Ground-state energy in 9 dimensions of matter with the Riesz repulsion 1/r¹⁰

Identical classical particles lie in 9 dimensions at mean density 1, with the pair energy v(r) = 1/r¹⁰. Bound e₀, the infimum of the energy per particle e over all periodic configurations, with any cell and any number of particles in it.

Bounds are rounded outwards (lower ones down, upper ones up). Gaps come from the printed bounds, and shares of the slack are rounded so that they add up.

The potential is a mixture of Gaussians, v = ∫ exp(−τr²) dμ with dμ = τ⁴ dτ/Γ(5). Each is positive and has a positive transform, so it contributes at least the larger of 0 and [(π/τ)^(9/2) − 1]/2. So split v at τ = π into the narrow part s = Γ(5, πr²)/(Γ(5) r¹⁰) and the wide part w, with ŵ(k) = ∫₀^π (π/τ)^(9/2) exp(−π²k²/τ) dμ. Poisson summation gives
e = b + ½ Σ n s(r) + ½ Σ m ŵ(k),
where n is the mean number of partners at distance r, m ≥ 0 is the Bragg intensity at |k| > 0 (1 for each reciprocal vector of a lattice), and transforms use exp(−2πik·x). Both sums are nonnegative, as in Onsager's argument, so e₀ ≥ b = [ŵ(0) − w(0)]/2 ≈ (25.50164 − 2.550164)/2, which rounds down to 11.47573.

The lowest six of 8 crystals, with both sums taken over all shells and their tails bounded:
crystal | first two r (n) | ½ Σ n s | first two k (m) | ½ Σ m ŵ | e, at most
D₉⁺ | 1.414 (144), 1.5 (256) | 0.9379 | 1.414 (144), 1.5 (256) | 0.3948 | 12.8085
A₉⁺² | 1.344 (90), 1.503 (252) | 1.1432 | 1.331 (90), 1.488 (90) | 0.4535 | 13.0725
A₉⁺⁵ | 1.331 (90), 1.488 (90) | 1.1804 | 1.344 (90), 1.503 (252) | 0.4487 | 13.1049
D₉ | 1.309 (144), 1.852 (2034) | 1.8632 | 1.08 (18), 1.527 (144) | 0.7604 | 14.0994
A₉ | 1.244 (90), 1.76 (1260) | 2.4259 | 1.078 (20), 1.438 (90) | 0.8548 | 14.7565
D₉* | 1.08 (18), 1.527 (144) | 3.2308 | 1.309 (144), 1.852 (2034) | 0.6494 | 15.3560

The sums can't both be small. For any radial Schwartz function g, Σ n g(r) − Σ m ĝ(k) = ĝ(0) − g(0), so g ≤ s and ĝ ≥ −ŵ give Cohn and Kumar's bound e₀ ≥ b + [ĝ(0) − g(0)]/2. One shell, the same in r and k, satisfies this identity for every cubic in x = πr² times e⁻ˣ if 8x² − 78x + 143 = 0 and n = m = eˣ/((4/9)x − 1). The larger root is x = 7.302, so r = 1.5246 and n = 660.6. A cubic can thus gain at most (660.6/2)(0.002169 + 0.0009929), which rounds up to 1.05. With x = πr² and y = πk², the transform takes x, x², x³ times e⁻ˣ to 4.5 − y, 24.75 − 11y + y², 160.875 − 107.25y + 19.5y² − y³ times e⁻ʸ. So
g = (0.24 + 0.165x + 0.222x² − 0.0259x³) e⁻ˣ has
ĝ = (2.3103375 + 0.170775y − 0.28305y² + 0.0259y³) e⁻ʸ.
Interval arithmetic proves both inequalities for this pair, which gains 1.03516875: e₀ ≥ 12.51.

Optimized polynomials, verified in the same way. Gaps are relative to the upper bound. The shells (uncertified) are the first with a weight over 0.001 in the relaxed optimum, the cheapest n, m ≥ 0 that obey Poisson's formula to that degree. No configuration need have them.
degree | r (n) | k (m) | lower bound | gap | seconds
3 | 1.525 (661) | 1.525 (661) | 12.520 | 2.3% | 0.07
7 | 1.474 (437), 2.114 (7732) | 1.474 (437), 2.114 (7732) | 12.7120 | 0.75% | 0.09
11 | 1.464 (402), 2.053 (5143) | 1.464 (402), 2.053 (5143) | 12.7501 | 0.46% | 0.1
19 | 1.461 (391), 2.032 (4417) | 1.461 (391), 2.032 (4417) | 12.7615 | 0.37% | 0.1
31 | 1.46 (390), 2.03 (4348) | 1.46 (390), 2.03 (4348) | 12.7624 | 0.36% | 0.2
So 12.7624 ≤ e₀ ≤ 12.8085.

On the D₉⁺ crystal, the slack n (s − g)/2 or m (ŵ + ĝ)/2 of the last g is shared as 35.3% at r = 1.414, 20.8% at r = 1.5, 1.7% at r = 2, 22.6% at k = 1.414, 14.5% at k = 1.5, 1.6% at k = 2 and 3.5% farther out.

With the g of degree 31, Σ n (s − g) is at most twice the gap of 0.0461 in any configuration at least as good as the best crystal here. For r ≤ 1.15, s − g ≥ 0.086, so a particle averages at most 1.1 partners there, where an ideal gas has 12. For r ≤ 1.3, s − g ≥ 0.0069, so a particle averages at most 14 partners there, where an ideal gas has 35.